Free energy of the hard-core lattice gas on the stacked honeycomb lattice

The infinite stacked honeycomb lattice has sites A and B in each cell (x,y,z). The bonds are A–A(0,0,1), A–B, A–B(−1,0,0), A–B(0,−1,0), B–B(0,0,1) and their translates, where a bare letter means cell 0. Each site holds n = 0 or 1 particles. The Boltzmann weight has a factor (1 − nᵢnⱼ) for each bond and (1/2)^nᵢ for each site. Z sums these weights on a box of N sites with free boundaries. Bound p = lim (ln Z)/N, which is −βf per site.

Bounds are rounded outwards (lower ones down, upper ones up). Gaps and percentages come from the printed numbers.

Label sublattices by z mod 2, and give the states 0, 1 independent probabilities (2/3, 1/3) on A₀ and B₁; (1, 0) on A₁ and B₀, which breaks no exclusion. By Gibbs–Bogoliubov, p is at least any state's entropy plus its mean log weight, here 0.3183 + (1/6) ln(1/2), so p ≥ 0.2027.

Order the sites by z, then y, then x, then letter, and write the weight as a product of one factor W per site, which depends on that site and on a few earlier ones, its shield. Summing over the last site turns its W into a number R(shield), and so on backwards, so each site multiplies Z by between min R and max R. Moving a positive factor from some sites in one W to their translates in another leaves p unchanged, and can make R more even. Each site is numbered 0, and its shield 1, 2, … is the first k of its list, but always includes those before the semicolon, with which it interacts.
A: B(−1,0,0), B(0,−1,0), A(0,0,−1); B(0,0,−1), B(1,−1,0), A(0,1,−1), A(1,0,−1), A(1,−1,0), B(−1,1,−1), B(0,1,−1), A(−1,0,0), A(0,−1,0), B(1,0,−1), A(1,1,−1)
B: A, B(0,0,−1); B(1,−1,0), A(0,1,−1), A(1,0,−1), B(0,1,−1), B(1,0,−1), B(−1,1,−1), B(−1,0,0), A(1,1,−1), B(2,−1,0), A(0,2,−1), B(0,−1,0), A(−1,2,−1)
States that break an exclusion within the shield cannot occur, and are left out.

With nothing moved, only the sites that interact with site 0 matter.
A: W = (1 − n₀n₁)(1 − n₀n₂)(1 − n₀n₃) · (1/2)^n₀, so R(000) = 1 + 1/2 = 3/2, and otherwise R = 1.
B: W = (1 − n₀n₁)(1 − n₀n₂) · (1/2)^n₀, so R(00) = 1 + 1/2 = 3/2, R(01) = R(10) = R(11) = 1.
Hence 1 × 1 ≤ e^(2p) ≤ 3/2 × 3/2, and 0.000 ≤ p ≤ 0.406.

At k = 2, move factors from 3 of A to 0 of A; 1 of A to 0 of B; 2 of A to 0 of B; 1 of B to 0 of A and 2 of B to 0 of B.
A: W = (1 − n₀n₁)(1 − n₀n₂)(1 − n₀n₃) · (1/2)^n₀ · (8/9)^(n₀ − n₁ − n₂ − n₃) · (6/7)^n₀, so R(000) = 1 + 8/21 = 29/21, R(001) = R(010) = R(100) = 9/8, R(011) = R(101) = R(110) = 81/64, R(111) = 729/512.
B: W = (1 − n₀n₁)(1 − n₀n₂) · (1/2)^n₀ · (8/9)^(2n₀) · (7/6)^(−n₀ + n₁ + n₂), so R(00) = 1 + 64/189 = 253/189, R(01) = R(10) = 7/6, R(11) = 49/36.
Hence 9/8 × 7/6 ≤ e^(2p) ≤ 729/512 × 49/36, and 0.135 ≤ p ≤ 0.331.

At k = 4, move factors from 3 of A to 0 of A; 1 of A to 0 of B; 2 of A to 0 of B; 1 of B to 0 of A; 2 of B to 0 of B and 1,2 of B to 0,4 of A.
A: With the exclusion already obeyed on 3–4, W = (1 − n₀n₁)(1 − n₀n₂)(1 − n₀n₃) · (1/2)^n₀ · (8/9)^(n₀ − n₁ − n₂ − n₃) · (10/13)^(n₀ − n₀n₄), so R(0000) = 1 + 40/117 = 157/117, R(0001) = 1 + 4/9 = 13/9, R(0110) = R(1010) = R(1100) = R(1101) = 81/64, R(1110) = 729/512, and otherwise R = 9/8.
B: With the exclusion already obeyed on 2–4, W = (1 − n₀n₁)(1 − n₀n₂) · (1/2)^n₀ · (8/9)^(2n₀) · (13/10)^(−n₀ + n₁ − n₁n₂ + n₂), so R(0000) = R(0001) = R(0010) = R(0011) = 1 + 0.304 = 1.304, and otherwise R = 1.300.
Hence, rounding outwards, 9/8 × 1.300 ≤ e^(2p) ≤ 13/9 × 1.304, and 0.190 ≤ p ≤ 0.317.

Next, arbitrary moved factors are optimized for each side separately, the lower one by a local search. The upper bound is then the Markov entropy decomposition, which replaces the entropy per site by that of a site given its shield. Gaps are relative to Δ ≈ 0.254, the midpoint of the best bounds.
k | shield states | p ≥ | p ≤ | gap/Δ | time
2 | 12 | 0.240 | 0.312 | 28% | 0.07 s
3 | 16 | 0.240 | 0.289 | 19% | 0.08 s
4 | 24 | 0.240 | 0.272 | 13% | 0.07 s
5 | 44 | 0.240 | 0.259 | 7.5% | 0.08 s
6 | 72 | 0.244 | 0.259 | 5.9% | 0.1 s
8 | 182 | 0.2519 | 0.2587 | 2.7% | 0.1 s
10 | 426 | 0.2524 | 0.2580 | 2.2% | 0.3 s
12 | 1,200 | 0.2527 | 0.2571 | 1.7% | 1 s
14 | 2,908 | 0.2530 | 0.2559 | 1.1% | 4 s

Adding B(1,−1,0) for A and A(1,0,−1) for B at k = 5 divides the gap by 1.7, while adding A(0,1,−1) for A and B(0,1,−1) for B at k = 6 removes 21% of it. The Bethe approximation, 0.2524, lies 0.24% of Δ below the best lower bound. At k = 10, the upper bound is 0.406 with nothing moved, 0.3120 with one-site factors, 0.2607 with pairs and 0.2580 with triples, as with all factors.

The local distribution that attains the k = 14 upper bound has, uncertified, ⟨nᵢ⟩ = 0.162, against 0.167 in the product state. With the weight (1/2)^(nᵢ) changed to w^(nᵢ), w = 5/12 gives p ≤ 0.2276 and w = 3/5 gives p ≤ 0.2866. As p is convex in ln w, with slope ⟨nᵢ⟩, chords to p ≥ 0.2530 prove 0.139 ≤ ⟨nᵢ⟩ ≤ 0.185, averaged over sites. For the entropy s = p − ⟨nᵢ⟩ ln(1/2) that means 0.349 ≤ s ≤ 0.385, out of ln 2 = 0.693.